First hole band in a continuum model of twisted bilayer MoTe₂ at 3.7°, with a 20 meV bias

Take a moiré period of 5.5 nm and a mass of 0.6 mₑ, rounded so that a wave p = (h, j), in reciprocal vectors 60° apart, costs 110|p|² = 110(h² + hj + j²) meV. Summing over g = (1, 0), (−1, 1), (0, −1), and with illustrative couplings, one valley's holes see −10 Σ cos(g·r + 90°) + 10 in layer 1 and −10 Σ cos(g·r − 90°) − 10 in layer 2. Tunnelling out of layer 2 multiplies by −13 Σ exp(iq·r), over q = (−1/3, −1/3), (2/3, −1/3), (−1/3, 2/3). Bloch vector k has p = k + G + K in layer 1 and k + G − K in layer 2, with K = (1/3, 1/3). G is any reciprocal vector. With bands E₁(k) ≤ E₂(k) ≤ …, bound the first one's width W and the gap Δ = min E₂ − max E₁, and test whether the band is topological.

Bounds not marked as approximate are rounded outwards (lower ones down, upper ones up), scaled squared distances up and margins down. Percentages and bounds on W and Δ come from the printed numbers.

The potential is at least −36 and the tunnelling at most 39 in norm, so H ≥ 110|p|² − 75. Using that on the waves beyond a cutoff, in the Schur complement, gives a lower matrix to set against Ritz's. At Γ and ±K, combine each wave with its turns by 120°, which takes (1, 0) to (−1, 1), and by 240°, weighted by 1, ωᵐ and ω²ᵐ, with ω = exp(2πi/3). H conserves this rotation index m, and the waves with |p|² ≤ 1/3 give these small matrices:

k | m | layer: diagonal entry | size of coupling | lowest level ≤ | with more waves
Γ | 0 | 1: 110/3 + 10 − 10 cos 90° = 140/3; 2: 110/3 − 10 − 10 cos 90° = 80/3 | 26 | 8.9 | [7.4, 7.5]
Γ | 1 | 1: 110/3 + 10 − 10 cos 210° ≈ 55.33; 2: 110/3 − 10 − 10 cos 210° ≈ 35.33 | 13 | 29.0 | [25.2, 25.3]
Γ | 2 | 1: 110/3 + 10 − 10 cos 330° ≈ 38.01; 2: 110/3 − 10 − 10 cos 330° ≈ 18.01 | 13 | 11.7 | [10.9, 11.0]
K | 0 | 1: 110/3 + 10 − 10 cos 90° = 140/3; 2: −10 | 13√3 | −17.8 | [−19.3, −19.2]
K | 1 | 1: 110/3 + 10 − 10 cos 330° ≈ 38.01 | – | 38.1 | [32.6, 32.7]
K | 2 | 1: 110/3 + 10 − 10 cos 210° ≈ 55.33 | – | 55.4 | [46.7, 46.8]
−K | 0 | 1: 10; 2: 110/3 − 10 − 10 cos 90° = 80/3 | 13√3 | −5.6 | [−7.3, −7.2]
−K | 1 | 2: 110/3 − 10 − 10 cos 330° ≈ 18.01 | – | 18.1 | [14.2, 14.3]
−K | 2 | 2: 110/3 − 10 − 10 cos 210° ≈ 35.33 | – | 35.4 | [30.0, 30.1]

In the whole zone |k| ≤ 1/√3, and one lower matrix serves for all levels below 34 if the omitted waves lie higher:

waves | omitted waves at least | upper − lower for E₁ and E₂ at the corners
24 | 110(√(13/3) − 1/√3)² − 75 ≈ 174 | up to about 0.15
42 | 110(√(19/3) − 1/√3)² − 75 ≈ 339 | up to about 0.0011

The rotations and a mirror with complex conjugation leave 1/6 of the zone, a triangle with corners Γ = (0, 0), K′ = (2/3, −1/3) and K = (1/3, 1/3) (K′ is equivalent to −K). Cut it into cells, and let μ ≤ E₁ be the lower matrix's least eigenvalue. For any point c, μ − 110|k − c|² is concave in k, so its least value at the corners bounds the whole cell. With rounded entries, four triangles give E₁ ≥ −20.8:

corners | μ there | c | 110 × squared distance to c | least difference
Γ, (1/3, −1/6), (1/6, 1/6) | 7.4, −4.2, −11.4 | (0.18, 0.13) | 8.0, 7.3, 0.2 | −11.6
(1/6, 1/6), (1/3, −1/6), K | −11.4, −4.2, −19.3 | (0.33, 0.22) | 4.3, 16.4, 1.5 | −20.8
(1/3, −1/6), (1/2, 0), K | −4.2, −12.6, −19.3 | (0.33, 0.22) | 16.4, 4.4, 1.5 | −20.8
(1/3, −1/6), K′, (1/2, 0) | −4.2, −7.3, −12.6 | (0.54, −0.07) | 8.0, 5.8, 0.5 | −13.1

From above, freeze each cell's lowest state at its centre. Its energy is convex in k, so the corners prove E₁ ≤ 10.7:

corners | frozen state's energy there
Γ, (1/6, −1/12), (1/6, 1/6) | 10.7, 4.2, −9.2
(1/6, −1/12), (1/3, −1/6), (1/6, 1/6) | 3.3, −0.4, −7.5
(1/6, 1/6), (1/3, −1/6), K | −11.1, 4.2, −17.6
(1/3, −1/6), K′, K | 0.1, 4.3, −10.1

E₂ is bounded from below like E₁, after adding to the lower matrix a large multiple of the projector on the centre's lowest state, which has rank one. Conversely, E₁ ≤ −19.2124 at K, E₁ ≥ 7.4475 at Γ and E₂ ≤ 10.9103 at Γ, so Δ ≤ 3.4628 and W ≥ 26.6599. The slack is the distance to that, as a share of it. Now bisect the worst cell repeatedly, each half keeping its parent's bound if that is better. Here the corner values and distances aren't rounded.

triangles, at most | min E₁ ≥ | max E₁ ≤ | min E₂ ≥ | W ≤ | slack | time
4 | −20.7 | 10.7 | 4.9 | 31.4 | 18% | 0.1 s
16 | −19.2154 | 7.4531 | 8.9045 | 26.6685 | 0.032% | 0.5 s
64 | −19.2154 | 7.4531 | 10.8456 | 26.6685 | 0.032% | 1.0 s
256 | −19.2154 | 7.4531 | 10.9101 | 26.6685 | 0.032% | 3.6 s

So 26.6599 ≤ W ≤ 26.6685 and 3.4570 ≤ Δ ≤ 3.4628 meV. The band is isolated, with Δ/W ≥ 0.12, and has m = 0, 0 and 0 at Γ, K and −K. Up to sign, their sum is the Chern number modulo 3, so that is a multiple of 3, perhaps zero.

As the phase varies from its 90°, these are the lowest state's m and the least margin by which it lies below the next:

phase | Γ | K | −K
10° | 0, by 26 | 0, by 63 | 0, by 39
40° | 0, by 19 | 0, by 60 | 0, by 33
70° | 0, by 9.6 | 0, by 54 | 0, by 25
100° | 0, by 0.72 | 0, by 50 | 0, by 19
130° | 2, by 4.9 | 0, by 49 | 0, by 17
160° | 2, by 5.4 | 0, by 51 | 0, by 18

So bands 1 and 2 touch at Γ between 100 and 130°.